Delsarte–Yudin bounds for 39 particles on the sphere S³ with the dome-shaped repulsion max(0, 1 − (r/1.4)²)²

N = 39 classical particles lie on the unit sphere in ℝ⁴, and r is the chord between two. The energy E sums max(0, 1 − (r/1.4)²)² over all 741 pairs, and E₀ is its minimum. Particles may coincide.

Bounds are rounded outwards (lower ones down, upper ones up). Gaps and the slack on the trial come from the printed bounds, and shares of the slack are rounded so that they add up.

Write max(0, 1 − (r/1.4)²)² as f(t), with t = x·y = 1 − r²/2. The zonal polynomials of S³ are P₁ = t, P₂ = (4t² − 1)/3, P₃ = 2t³ − t, P₄ = (16t⁴ − 12t² + 1)/5, P₅ = (16t⁵ − 16t³ + 3t)/3, … By the addition theorem, each structure factor S_k = 1 + (2/39) Σ_pairs P_k(t) is a sum of squares. For h = Σ c_k P_k,
E = 760.5 c₀ − 19.5 h(1) + Σ_pairs (f − h) + 19.5 Σ_(k≥1) c_k S_k,
so E₀ ≥ 760.5 c₀ − 19.5 h(1) if h ≤ f and c₁, c₂, … ≥ 0. Numerically f = 0.122 + 0.333 P₁ + 0.375 P₂ + 0.202 P₃ + 0.00630 P₄ − 0.0502 P₅ − 0.00411 P₆ + 0.0242 P₇ + … The negative P₅ term rules out h = f.

Linear programs find h, and interval arithmetic proves h ≤ f. The dual optimum (uncertified) gives a particle w partners at each contact point t, and its first negative S_k shows the least degree worth trying next. Up to degree 1 nothing beats h = 0 noticeably.
degree | t (w) with w ≥ 0.01 | f(t) | lower bound | next S_k ≤ −0.002 (k ≤ 20) | seconds
2 | −1 (7.4), 0.209 (30.6) | 0, 0.037 | 22.2 | S₃ = −12 | 0.07
3 | −0.668 (12.1), 0.199 (23.5), 1 (2.4) | 0, 0.033, 1 | 62.46 | S₇ = −0.42 | 0.06
7 | −0.683 (11.6), 0.183 (23.9), 1 (2.5) | 0, 0.028, 1 | 62.51 | – | 0.05

The best of 300 descents puts the particles on 14 sites, to within r = 0.02: 1 site holding 4, 11 sites holding 3 and 2 sites holding 1. Between sites t runs from −0.74 to 0.541. Its S_k start 0.0052, 0.026, 0.031, 1.8, 8.0, 3.0, 0.28. Its verified energy gives 62.51 ≤ E₀ ≤ 64.90. Random positions average 90.05, so the correlation energy (the amount that the upper bound saves) is 25.15. Relative to the correlation energy, the gap is 170% at degree 2, 9.7% at 3 and 9.5% at 7.

A short certificate is exactly
h = 0.10769 + 0.3269 P₁ + 0.3687 P₂ + 0.1967 P₃,
with h ≤ f proved on 12 subintervals. It has h(1) = 0.99999 against f(1) = 1, so E₀ ≥ 62.39. Its slack on the trial is 2.51. From unrounded values, the S_k supply 13.6% of that, including S₂ (7.5%) and S₃ (4.8%). The table shares out the rest, assigning the trial's pairs to the nearest local minimum of f − h.
t | P₁, P₂, P₃ | f | h | pairs | share of slack
−0.668 | −0.668, 0.262, 0.072 | 0 | −0.00008 | 264 | 36.0%
0.199 | 0.199, −0.281, −0.183 | 0.03336 | 0.03327 | 438 | 50.4%
1 | 1, 1, 1 | 1.00000 | 0.99999 | 39 | under 0.1%

The same h gives E₀ ≥ 0.053845N² − 0.499995N for every N.
N | lower | trial's sites × occupancy | upper
37 | 55.21 | 12×3 + 1×1 | 57.15
38 | 58.75 | 12×3 + 2×1 | 60.92
39 | 62.39 | 1×4 + 11×3 + 2×1 | 64.90
40 | 66.15 | 3×4 + 9×3 + 1×1 | 68.78
41 | 70.01 | 4×4 + 8×3 + 1×1 | 72.91

Must particles come close? If all pairs have r ≥ r₀, h ≤ f is only needed there, and degree 20 gives E ≥ 62.64 for r₀ = 0.1, E ≥ 63.63 for r₀ = 0.2 and E ≥ 65.59 for r₀ = 0.3. The last exceeds the upper bound, so every ground state has a pair with r < 0.3.